Lowest level of a quantum-well structure with 100 meV barriers

In this cross-section the outer rectangles reach to infinity. The inner columns are 4, 5 and 5 nm wide, and the inner rows, from the top, 4 and 4 nm high.

  1   [2]   3    4    5
  6   [7]  [8]  [9]  10
 11   12   13  [14] [15]
 16   17   18   19   20

Brackets mark the well material, with V = 0 and effective mass m = 0.06. Elsewhere V = 100 meV and m = 0.067. Bound the lowest level E of −∇·c∇ + V in the plane, where c = (38.1/m) meV·nm², and its binding energy below the continuum of the quantum wells. Where is the coarse lower bound's slack?

Bounds, including those on the binding energy, are rounded outwards (lower ones down, upper ones up). Gaps and binding energies come from the printed bounds.

In meV and nm, c = 635.0 in the well and 568.7 outside. Motion along any one column or row costs at least that line's one-dimensional lowest level ε.

line | well widths | ε ≥
column 1, 6, 11, 16 | no well | 100
column 2, 7, 12, 17 | unbounded | 0
column 3, 8, 13, 18 | 4 nm | 62.8
column 4, 9, 14, 19 | 8 nm | 33.8
column 5, 10, 15, 20 | 4 nm | 62.8
row 1, 2, 3, 4, 5 | 4 nm | 62.8
row 6, 7, 8, 9, 10 | 14 nm | 16.5
row 11, 12, 13, 14, 15 | unbounded | 0
row 16, 17, 18, 19, 20 | no well | 100

The outermost lines put the continuum's edge between 62.8348 and 62.8349. With ε as the potential along the other axis, and the smaller c throughout, the adiabatic bound is E ≥ 47.9 by columns and 36.2 by rows. Hard walls around a 5×8 nm rectangle give E ≤ 635.0×89π²/1600 ≤ 348.7, too high to show binding.

Hersch's method gives each shared border its own number p, and adds p∫ψ² over that border to the energy on one side and −p∫ψ² on the other, which changes nothing in total. Each rectangle then separates into intervals with these Robin coefficients at their ends (c∂ψ/∂n + pψ = 0), and E is at least the lowest rectangle's level. The table gives each interval's two coefficients and its ground state, with rounded constants and coordinates measured within the rectangle, and adds up the exact levels, each rounded down.

rectangle | x ends: ground state | y ends: ground state | level ≥
1 | (open, −158): exp(0.278x) | (−14, open): exp(−0.0246y) | 100 − 43.9 − 0.4 = 55.7
2 | (158, 106): cos(0.300x − 0.69) | (−32, open): exp(−0.0504y) | 57.1 − 1.7 = 55.4
3 | (−106, 22): cosh(0.218(5−x) + 0.18) | (−100, open): exp(−0.176y) | 100 − 27.1 − 17.6 = 55.3
4 | (−22, 94): cos(0.125x + 0.30) | (−174, open): exp(−0.306y) | 100 + 8.8 − 53.3 = 55.5
5 | (−94, open): exp(−0.165x) | (−128, open): exp(−0.225y) | 100 − 15.6 − 28.9 = 55.5
6 | (open, −196): exp(0.345x) | (94, 14): cos(0.202y − 0.69) | 100 − 67.6 + 23.1 = 55.5
7 | (196, −50): sin(0.159x + 0.48) | (164, 32): cos(0.250y − 0.80) | 16.0 + 39.7 = 55.7
8 | (50, −14): cos(0.0936x − 0.70) | (124, 100): cos(0.280y − 0.61) | 5.5 + 49.8 = 55.3
9 | (14, 100): cos(0.173x − 0.13) | (16, 174): cos(0.239y − 0.10) | 19.0 + 36.3 = 55.3
10 | (−100, open): exp(−0.176x) | (−124, 128): sinh(0.217(4−y) + 2.0) | 100 − 17.6 − 26.7 = 55.7
11 | (open, −136): exp(0.239x) | (128, −94): sinh(0.144y + 0.76) | 100 − 32.6 − 11.8 = 55.6
12 | (136, −58): sin(0.0914x + 0.37) | (136, −164): cosh(0.294y + 1.1) | 100 + 4.7 − 49.2 = 55.5
13 | (58, −94): cosh(0.181x + 0.64) | (140, −124): sinh(0.212y + 1.3) | 100 − 18.7 − 25.7 = 55.6
14 | (94, 58): cos(0.207x − 0.62) | (190, −16): cos(0.210y − 0.96) | 27.2 + 27.9 = 55.1
15 | (−58, open): exp(−0.0913x) | (156, 124): cos(0.309y − 0.67) | −5.3 + 60.5 = 55.2
16 | (open, −94): exp(0.165x) | (open, −128): exp(0.225y) | 100 − 15.6 − 28.9 = 55.5
17 | (94, −86): sinh(0.145x + 1.4) | (open, −136): exp(0.239y) | 100 − 12.0 − 32.6 = 55.4
18 | (86, −78): sinh(0.132x + 1.4) | (open, −140): exp(0.246y) | 100 − 10.0 − 34.5 = 55.5
19 | (78, 30): cos(0.184x − 0.64) | (open, −190): exp(0.334y) | 100 + 19.2 − 63.5 = 55.7
20 | (−30, open): exp(−0.0528x) | (open, −156): exp(0.274y) | 100 − 1.6 − 42.8 = 55.6

Hence E ≥ 55.1, set by rectangle 14. Subdividing tightens this. Each row below uses the optimal p on its grid for the lower bound, and Rayleigh–Ritz with piecewise biquadratic functions for the upper one. Those end in exponential tails.

parts per inner side | per open side | numbers p | lower | upper | gap/binding | time
1 | 1 | 31 | 55.47 | 59.65 | 71% | 8 ms
2 | 2 | 142 | 56.53 | 57.70 | 20% | 20 ms
4 | 4 | 604 | 56.83 | 56.98 | 2.5% | 60 ms
8 | 8 | 2488 | 56.892 | 56.915 | 0.39% | 0.3 s
16 | 17 | 10676 | 56.9070 | 56.9121 | 0.086% | 1.8 s

It binds by 5.9227 to 5.9279 meV (the table divides by the first), where the adiabatic bound allows 15.0 and the certificate 7.8.

With undivided rectangles, the best p makes all 20 levels equal, and their Lagrange multipliers act as probabilities. On the best trial state the 20 inequalities have a total slack of 56.9121 − 55.47 ≈ 1.4. The shares, uncertified, are:

rectangle | multiplier | trial probability | slack
9 | 13.1% | 13.3% | 7.2%
15 | 12.1% | 12.8% | 6.2%
14 | 11.6% | 12.4% | 6.9%
8 | 12.4% | 12.0% | 11.9%
2 | 13.3% | 9.8% | 11.8%
3 | 7.3% | 6.7% | 24.5%
10 | 4.7% | 5.6% | 11.2%
7 | 4.6% | 5.3% | 3.5%
13 | 4.3% | 4.9% | 5.6%
20 | 3.8% | 3.8% | 1.6%
4 | 2.9% | 3.3% | 3.8%
1 | 4.0% | 2.7% | 2.6%
19 | 2.0% | 2.4% | 0.9%
12 | 1.0% | 1.3% | 0.2%
5 | 0.9% | 1.2% | 0.6%
6 | 0.7% | 1.0% | 0.7%
18 | 0.8% | 0.9% | 0.4%
the other three together | 0.5% | 0.6% | 0.4%